Valence bonds for a Heisenberg magnet on a tree of six sites

Site i has spin sᵢ and spin vector Sᵢ (ħ = 1). Enclose the lowest level E₀ of total spin 0, for
  (a) H = S₁·S₂ + S₂·S₃ + S₃·S₄ + S₃·S₅ + S₅·S₆, with all spins 1/2
  (b) H = S₁·S₂ + 2S₂·S₃ + 3S₃·S₄ + 2S₃·S₅ + S₅·S₆, with all spins 1/2
  (c) H = 4S₁·S₂ + 5S₂·S₃ + S₃·S₄ + 5S₃·S₅ + 4S₅·S₆, with all spins 1/2
  (d) H = S₁·S₂ + 3S₂·S₃ + 3S₃·S₄ + 3S₃·S₅ + S₅·S₆, with all spins 1/2

Bounds, including those on percentages, are rounded outwards (lower ones down, upper ones up). Percentages come from the rounded numbers as printed.

(a) Let (i j) be the singlet ↑ᵢ↓ⱼ − ↓ᵢ↑ⱼ. A basis is a = (1 2)(3 4)(5 6), b = (1 6)(2 3)(4 5), c = (1 2)(3 6)(4 5), d = (1 4)(2 3)(5 6), e = (1 6)(2 5)(3 4). The operator Tᵢⱼ = ½ − 2Sᵢ·Sⱼ is 1 minus the swap, and crossed bonds reduce by (1 3)(2 4) = (1 2)(3 4) + (1 4)(2 3). It turns a, b, c, d, e into
  T₁₂: 2a, −c, 2c, −a, −a
  T₂₃: −d, 2b, −b, 2d, −b
  T₃₄: 2a, −e, −a, −a, 2e
  T₃₅: a + c, b + e, a + c, −a − b − c − e, b + e
  T₅₆: 2a, −d, −a, 2d, −a
Here H = 5/4 + K/2 with K = −T₁₂ − T₂₃ − T₃₄ − T₃₅ − T₅₆, and
  Ka = −7a − c + d
  Kb = −3b + c + d
  Kc = a + b − 3c
  Kd = 3a + b + c − 4d + e
  Ke = 2a − 3e

The characteristic polynomial is x⁵ + 20x⁴ + 150x³ + 528x² + 869x + 532 = (x + 4)(x² + 6x + 7)(x² + 10x + 19). The factor x² + 10x + 19 first vanishes at −5 − √6 ≈ −7.45 and x² + 6x + 7 first vanishes at −3 − √2 ≈ −4.41. The lowest root is −5 − √6 ≈ −7.4495. Hence E₀ = −5/4 − √6/2 ≈ −2.4747. The best single pairing, (1 2)(3 4)(5 6), has −9/4, so resonance supplies about 9.1% of E₀.

(b) Here H = 9/4 + K/2 with K = −T₁₂ − 2T₂₃ − 3T₃₄ − 2T₃₅ − T₅₆, and
  Ka = −12a − 2c + 2d
  Kb = −6b + c + d + e
  Kc = 2a + 2b − 4c
  Kd = 6a + 2b + 2c − 6d + 2e
  Ke = 2a − 8e

The characteristic polynomial is x⁵ + 36x⁴ + 488x³ + 3104x² + 9200x + 10080 = (x² + 10x + 20)(x³ + 26x² + 208x + 504). At x = −12.93 − u, x³ + 26x² + 208x + 504 is −(u³ + 12.79u² + 37.1947u + 0.333…), which has no zero for u ≥ 0, and at x = −12.92 it has the other sign, about 0.037. The factor x² + 10x + 20 first vanishes at −5 − √5 ≈ −7.24. So the lowest root lies between −12.93 and −12.92. Hence −4.215 ≤ E₀ ≤ −4.21. The best single pairing, (1 2)(3 4)(5 6), has −15/4, so resonance supplies between 10% and 12% of E₀.

(c) Here H = 19/4 + K/2 with K = −4T₁₂ − 5T₂₃ − T₃₄ − 5T₃₅ − 4T₅₆, and
  Ka = −23a − 5c + 5d
  Kb = −15b + 4c + 4d − 4e
  Kc = 5b − 13c
  Kd = 10a + 5b + 5c − 18d + 5e
  Ke = 8a − 7e

The characteristic polynomial is x⁵ + 76x⁴ + 2150x³ + 28016x² + 166649x + 363940 = (x² + 28x + 155)(x³ + 48x² + 651x + 2348). At x = −27.32 − u, x³ + 48x² + 651x + 2348 is −(u³ + 33.96u² + 267.4272u + 2.13…), and at x = −27.31 it is about 0.54. The factor x² + 28x + 155 first vanishes at −14 − √41 ≈ −20.40. So the lowest root lies between −27.32 and −27.31. Hence −8.91 ≤ E₀ ≤ −8.905. The best single pairing, (1 4)(2 3)(5 6), has −27/4, so resonance supplies between 24% and 25% of E₀.

(d) Here H = 11/4 + K/2 with K = −T₁₂ − 3T₂₃ − 3T₃₄ − 3T₃₅ − T₅₆, and
  Ka = −13a − 3c + 3d
  Kb = −9b + c + d
  Kc = a + 3b − 5c
  Kd = 7a + 3b + 3c − 8d + 3e
  Ke = 2a − 9e

The characteristic polynomial is x⁵ + 44x⁴ + 734x³ + 5776x² + 21309x + 29484 = (x² + 14x + 39)(x³ + 30x² + 275x + 756). At x = −15.12 − u, x³ + 30x² + 275x + 756 is −(u³ + 15.36u² + 53.6432u + 0.217…), and at x = −15.11 it is about 0.32. The factor x² + 14x + 39 first vanishes at −7 − √10 ≈ −10.16. So the lowest root lies between −15.12 and −15.11. Hence −4.81 ≤ E₀ ≤ −4.805. The best single pairing, (1 2)(3 4)(5 6), has −15/4, so resonance supplies between 21% and 23% of E₀.